Weighted Anderson clusters for a spin-(½, 1, ½, 3/2) Heisenberg branched chain with four sites and two pendant spins per cell

Each cell n ∈ ℤ has spins aₙ, bₙ, cₙ and dₙ of lengths ½, 1, ½ and 3/2 (ħ = 1), and

H = Σₙ [aₙ·bₙ + bₙ·cₙ + bₙ·bₙ₊₁ + cₙ·dₙ].

Bound the ground-state energy per cell, e, by sharing each coupling among its copies in a finite cluster, equally and then optimally.

Gaps and percentage ranges come from the printed, rounded bounds, and the ranges are rounded outwards (lower ends down, upper ends up).

If the translates of K add up to H, then e is at least K's lowest level. All bounds are verified and rounded outwards. On the consecutive sites b₁, c₁, d₁, a₂, b₂ (written b₁…b₂), equal shares give

K = a₂·b₂ + b₁·c₁ + b₁·b₂ + c₁·d₁.

The sectors of K begin at −3.614 for total spin ½ (7 multiplets), −4.1221 for 3/2 (10), −2.766 for 5/2 (8), −0.488 for 7/2 (4) and 2.75 for 9/2 (1). So e ≥ −4.123.

On a₁…c₂, equal shares give

K = (1/2) (a₁·b₁ + a₂·b₂ + b₁·c₁ + b₂·c₂) + b₁·b₂ + c₁·d₁.

The lowest sectors of K begin at −3.921 for total spin ½ (24 multiplets), −4.0413 for 3/2 (35), −3.608 for 5/2 (30) and −2.175 for 7/2 (17). So e ≥ −4.042.

The lowest multiplet has ⟨a₁·b₁⟩ = −0.81 and ⟨a₂·b₂⟩ = −0.68; ⟨b₁·c₁⟩ = −0.33 and ⟨b₂·c₂⟩ = −0.68. To first order, moving part of a positive coupling to a copy with a higher mean raises the level. Optimizing and rounding gives

K = 0.5 a₁·b₁ + 0.5 a₂·b₂ + 0.75 b₁·c₁ + 0.25 b₂·c₂ + b₁·b₂ + c₁·d₁.

The lowest sectors of K begin at −3.873 for total spin ½, −3.987 for 3/2, −3.604 for 5/2 and −2.358 for 7/2. So e ≥ −3.987. This cluster's −3.985 in the table below uses the shares before rounding.

Matrix-product states of bond dimension χ give e ≤ −3.335 (χ = 2), −3.568 (χ = 4), −3.590 (χ = 8), −3.598 (χ = 16) and −3.600 (χ = 32 to 48). For 9 of the 14 clusters tried, picked by their results, the table has the lower bound with equal shares, that level's total spin, and the bound with optimized shares. A gap is the distance to −3.600 as a fraction of |e| ≈ 3.600.

cluster | spins | states | equal shares | total spin | gap | optimized | gap | time
b₁…b₂ | 5 | 144 | −4.123 | 3/2 | 15% | −4.123 | 15% | 0.02 s
a₁…b₂ | 6 | 288 | −4.021 | 1 | 12% | −4.013 | 11% | 0.04 s
a₁…c₂ | 7 | 576 | −4.042 | 3/2 | 12% | −3.985 | 11% | 0.06 s
a₁…d₂ | 8 | 2304 | −3.982 | 0 | 11% | −3.982 | 11% | 0.02 s
b₁…a₃ | 8 | 2304 | −4.062 | degenerate | 13% | −4.052 | 13% | 0.09 s
c₁…b₃ | 8 | 2304 | −4.107 | degenerate | 14% | −4.013 | 11% | 0.09 s
d₁…c₃ | 8 | 2304 | −4.042 | degenerate | 12% | −3.985 | 11% | 0.1 s
b₁…b₃ | 9 | 6912 | −3.815 | 1 | 6.0% | −3.763 | 4.5% | 0.3 s
a₁…b₃ | 10 | 13824 | −3.786 | ½ | 5.2% | −3.740 | 3.9% | 0.6 s

So −3.740 ≤ e ≤ −3.600. The lower bound comes from the row a₁…b₃, whose shares are listed below. On a₁…c₂ optimizing gains 0.057. With the rest kept equal, reweighting aₙ·bₙ alone recovers 20% of the unrounded gain; bₙ·cₙ alone, 99% (separate gains need not add up).

On a₁…b₃, the rounded shares below, listed from left to right, prove e ≥ −3.740. At the optimum, some state of the lowest level gives all copies of a term one mean. The means are uncertified.

term | copies' means at equal shares | new shares | common mean at the optimum | trial state
aₙ·bₙ | −0.84, −0.65, −0.90 | 0.22, 0.68, 0.1 | −0.787 | −0.787
bₙ·cₙ | −0.55, −0.49 | 0.46, 0.54 | −0.518 | −0.503
bₙ·bₙ₊₁ | −1.28, −1.35 | 0.54, 0.46 | −1.277 | −1.151
cₙ·dₙ | −1.13, −1.17 | 0.6, 0.4 | −1.158 | −1.160

The classical energy is −2.75, so fluctuations deepen it by 30.9 to 36.0%. Linear spin-wave theory gives −3.5382, above [−3.740, −3.600].

With coupling J on cₙ·dₙ, the cluster a₁…c₂ has these rounded best shares. The upper bounds use χ ≤ 16.

J | equal-share bound | shares of aₙ·bₙ | bₙ·cₙ | e ≥ | e ≤
0.25 | −3.167 | 0.6, 0.4 | 0.7, 0.3 | −3.156 | −2.792
0.5 | −3.444 | 0.5, 0.5 | 0.75, 0.25 | −3.416 | −3.040
1.5 | −4.655 | 0.5, 0.5 | 0.75, 0.25 | −4.587 | −4.189
2 | −5.273 | 0.6, 0.4 | 0.9, 0.1 | −5.187 | −4.792